Effective mass along ∇x from the ground state's density, in a face-centred orthorhombic lattice with space group Fddd

In the infinite continuum, H = −∇² + (∇²√ρ)/√ρ has ground state √ρ, where

ρ = 1 + 0.6 C₁
C₁ = sin(x + y) sin z + cos(x − y) cos z

The coordinates are the phases of the reciprocal basis vectors, in which ∇² = ∂x² + 0.75∂y² + 1.25∂z². For small k along ∇x the lowest band is φ|k|². Bound φ = m/m*, which is also a mean-field condensate's superfluid fraction at this density.

Bounds are rounded outwards (lower ones down, upper ones up). Percentages come from the printed numbers.

For periodic u, the state √ρ exp(iκ(x + u)) has energy κ²J, where J = ⟨ρ|∇(x + u)|²⟩ is a mean over the cell. The best u is exact to order κ², so φ = min J. Subdividing the cell proves 0.15 ≤ ρ ≤ 1.85, so φ ≥ 0.15. By Cauchy–Schwarz, any conserved current also gives a lower bound. A uniform one gives φ ≥ 1/⟨1/ρ⟩ ≥ 0.77, and straight streamlines (Leggett) the mean of each line's harmonic mean, φ ≥ 0.79. At fixed x, ρ averages to 1, so no u(x) improves on φ ≤ 1.

Any u has a residual r = ∇·ρ∇(x + u), and correcting it would lower J by exactly ⟨r (−∇·ρ∇)⁻¹ r⟩. Replacing ρ there by its extremes puts the minimum between J − R/0.15 and J − R/1.85, where R = ⟨r (−∇²)⁻¹ r⟩. These four waves are needed, with −∇²f = tf:

wave | t | mean square
f₁ = cos(x + y) sin z − sin(x − y) cos z | 3 | 1/2
f₂ = cos 2x sin 2y | 7 | 1/4
f₃ = cos 2x sin 2z | 9 | 1/4
f₄ = sin 2x cos 2y cos 2z | 12 | 1/8

∇x·∇C₁ = f₁. So u = 0 has r = 0.6 f₁ and R = 0.6²×(1/2)/3 ≈ 0.06000, giving 0.600 ≤ φ ≤ 0.968, which gains nothing from below. Next vary u in f₁.

−∇·(C₁∇f₁) = (7/4) f₂ + (9/4) f₃ − 3 f₄

With coefficient c₁, J = 1 − 0.6 c₁ + 1.5 c₁². Near its minimum, u = 0.2 f₁ has J ≈ 0.9400 and
r = −0.21 f₂ − 0.27 f₃ + 0.36 f₄.
Then R ≈ 0.00495 (41% from f₃, 32% from f₂ and the rest from f₄), so 0.907 ≤ φ ≤ 0.938. The best u has the symmetry of ∇x·∇ρ, and all such waves up to a cutoff give:

symmetrized waves in u | J ≤ | φ ≥ | φ ≤ | width/(1 − φ) | time
1 with t ≤ 3 | 0.941 | 0.906 | 0.938 | 48% | 1 ms
4 with t ≤ 9 | 0.937 | 0.922 | 0.936 | 21% | 1 ms
10 with t ≤ 17 | 0.9342 | 0.9316 | 0.9340 | 3.6% | 1 ms
23 with t ≤ 31 | 0.93373 | 0.93336 | 0.93370 | 0.51% | 1 ms
51 with t ≤ 52 | 0.933654 | 0.933610 | 0.933651 | 0.062% | 3 ms
115 with t ≤ 89 | 0.9336440 | 0.9336420 | 0.9336438 | 0.0027% | 4 ms

So 1.0710722 ≤ m*/m ≤ 1.0710744. Second order in ρ − 1 gives 1 − 0.06000, which is provably too high, by about 9.6% of 1 − φ. Along ∇y, φ lies in [0.9504, 0.9505], so that direction is lighter. Along ∇z, φ lies in [0.9166, 0.9167], so that direction is heavier.

Changing the modulation gives:

ρ | second order | certified φ
1 + 0.3 C₁ | 0.9850 | [0.9846, 0.9847]